Magnetization steps of spins 1/2 on a polyhedron of 20 triangles and 4 quadrilaterals

All 16 sites have spin s = 1/2. H = Σ J Sᵢ·Sⱼ over 38 bonds:
J = 1 on the path 1–2–…–16, 1–4, 1–8, 2–4, 2–8, 2–15, 3–12, 3–15, 3–16, 4–6, 4–7, 5–12, 6–11, 6–12, 7–10, 7–11, 8–10, 8–15, 9–14, 10–14, 11–14, 12–16, 13–16, 14–16
Bound the lowest energy E(S) of each total spin. With M the total Sᶻ, which M are provably the ground state's in H − hM?

Bounds on E(S) are rounded outwards (lower ones down, upper ones up). Gaps, steps and percentages come from the printed numbers.

The polarized state has E(8) = 38×0.25 = 9.5. A magnon Σ uᵢS⁻ᵢ lowers this by ε if εuᵢ = Σⱼ J sⱼ(uᵢ − uⱼ). Here Σⱼ J sⱼ is 1.5 on {1,5,9,13}, 2.5 on {2,3,6,7,10,11,15,16} and 3 on {4,8,12,14}, which leads to ε(ε − 1)(ε − 3)(ε − 4)(ε² − 5ε + 11/2)²(ε⁴ − 10ε³ + 35ε² − (99/2)ε + 89/4)² = 0. The largest ε is 4. Magnons are bosons whose hard cores and SᶻSᶻ repulsion (J > 0) only raise the energy, so E(8 − k) ≥ 9.5 − 4k, and ε is the saturation field. A mode with this ε has u = 1 on {1,2,3,5,6,7,9,10,11,13,15,16} and −3 on {4,8,12,14}.

For S = 4, split H − (7/2)M into solvable pieces and their symmetry images, whose minima add up to a lower bound. S(A) sums the spins on the sites A, and a ⊗ b → c gives the sizes of two spins and of their sum. M′ is a piece's own M:
  (13/15) S₁·S₂ − (13/15)M′ is least at 1/2 ⊗ 1/2 → 0: (13/15)×(−3/4) − (13/15)×0 = −13/20; likewise S₅·S₆, S₉·S₁₀ and S₁₃·S₁₆
  (1/5) S₃·S₁₅ − (1/5)M′ is least at 1/2 ⊗ 1/2 → 0: (1/5)×(−3/4) − (1/5)×0 = −3/20; likewise S₇·S₁₁
  (7/15) S₄·S(1,5) − (7/10)M′ is least at 1/2 ⊗ 1 → 1/2: (7/15)×(−1) − (7/10)×(1/2) = −49/60; likewise S₈·S(1,9), S₁₂·S(5,13) and S₁₄·S(9,13)
  (1/15) S₄·S(1,3,5) − (2/15)M′ is least at 1/2 ⊗ 3/2 → 1: (1/15)×(−5/4) − (2/15)×1 = −13/60 [8 images]
  (1/30) S(1,2,4)² − (1/10)M′ is least at spin 1/2: (1/30)×(3/4) − (1/10)×(1/2) = −1/40 [8 images]
  (3/10) S(2,3,4)² − (2/3)M′ is least at spin 1/2: (3/10)×(3/4) − (2/3)×(1/2) = −13/120 [8 images]
  (1/5) S(2,3,15)² − (3/5)M′ is least at spin 1/2: (1/5)×(3/4) − (3/5)×(1/2) = −3/20; likewise S(3,15,16)², S(6,7,11)² and S(7,10,11)²
  (1/3) S(4,8)·S(1,2,7) − (1/2)M′ is least at 1 ⊗ 3/2 → 1/2: (1/3)×(−5/2) − (1/2)×(1/2) = −13/12; likewise S(4,12)·S(3,5,6), S(8,14)·S(9,10,15) and S(12,14)·S(11,13,16)
Bonds in several pieces get their full J: 13/15 + 2×1/15 = 1 on 1–2; 7/15 + 1/3 + 3×1/15 = 1 on 1–4; 3/5 + 2/5 = 1 on 2–3; 3/5 + 1/3 + 1/15 = 1 on 2–4, 3–4; 2×2/5 + 1/5 = 1 on 3–15 (and bonds equivalent by symmetry). The pieces' fields total 13/15 + 2×7/10 + 1/2 + 4×2/15 + 2×1/10 = 7/2 on 1, 5, 9, 13; 13/15 + 2×2/3 + 3/5 + 1/2 + 2×1/10 = 7/2 on 2, 6, 10, 16; 2×2/3 + 2×3/5 + 1/2 + 1/5 + 2×2/15 = 7/2 on 3, 7, 11, 15; 7/10 + 2×2/3 + 2×1/2 + 2×2/15 + 2×1/10 = 7/2 on 4, 8, 12, 14. Subtract the squares' s(s+1) terms, 39/5. The sum is −4×13/20 − 2×3/20 − 4×49/60 − 8×13/60 − 8×1/40 − 8×13/120 − 4×3/20 − 4×13/12 − 39/5 = −217/10, so at M = S, E(S) ≥ −217/10 + (7/2)S.

A moment bound minimizes ⟨H⟩ requiring only ⟨O†O⟩ ≥ 0 for spin polynomials O of a given degree, and that S² acts as S(S+1) in the moments used. From degree 2 it also uses two facts about a sector's lowest state: ⟨[H, Sᵢ·Sⱼ×Sₖ]⟩ = 0, and ⟨[O, [H, O]]⟩ ≥ 0 for O = Σ c Sᵢ·Sⱼ. At S = 4 the sizes are 23 (<0.1 s) and 772 (2 s) moments. Certified bounds on E(S), with the pieces retuned for each S:
S | multiplets | magnons ≥ | pieces ≥ | degree 1 ≥ | degree 2 ≥ | trial ≤
7 | 15 | 5.500 | 5.136 | −5.501 | 5.350 | 5.500
6 | 104 | 1.500 | 0.772 | −8.594 | 1.394 | 1.589
5 | 440 | −2.500 | −3.591 | −10.499 | −2.048 | −1.796
4 | 1260 | −6.500 | −7.700 | −11.958 | −4.844 | −4.740
3 | 2548 | −10.500 | −9.960 | −12.999 | −6.494 | −6.011
2 | 3640 | −14.500 | −10.500 | −13.631 | −7.619 | −7.111
1 | 3432 | −18.500 | −10.500 | −13.863 | −8.295 | −7.793
0 | 1430 | −22.500 | −10.500 | −13.532 | −8.498 | −8.283

Relative to the spectrum's width, about 9.5 + 8.283 = 17.783, the worst gaps to the trial energies are 80% for magnons (at S = 0), 22% for pieces (at S = 3), 62% for degree 1 (at S = 7) and 2.9% for degree 2 (at S = 2).

M = S is lowest wherever its trial energy − hS is below the lower bound − hS′ of every other spin S′. That proves these steps below saturation:
  M = 4 between h = −4.74 + 6.494 = 1.754 and −2.048 + 4.74 = 2.692
  M = 5 between h = −1.796 + 4.844 = 3.048 and 1.5 + 1.796 = 3.296
  M = 6 between h = 1.589 + 2.048 = 3.637 and 5.5 − 1.589 = 3.911
The widest of these, at 1/2 of the full M, spans 23% of the saturation field. The table leaves M = 0, 1, 2, 3 and 7 undecided.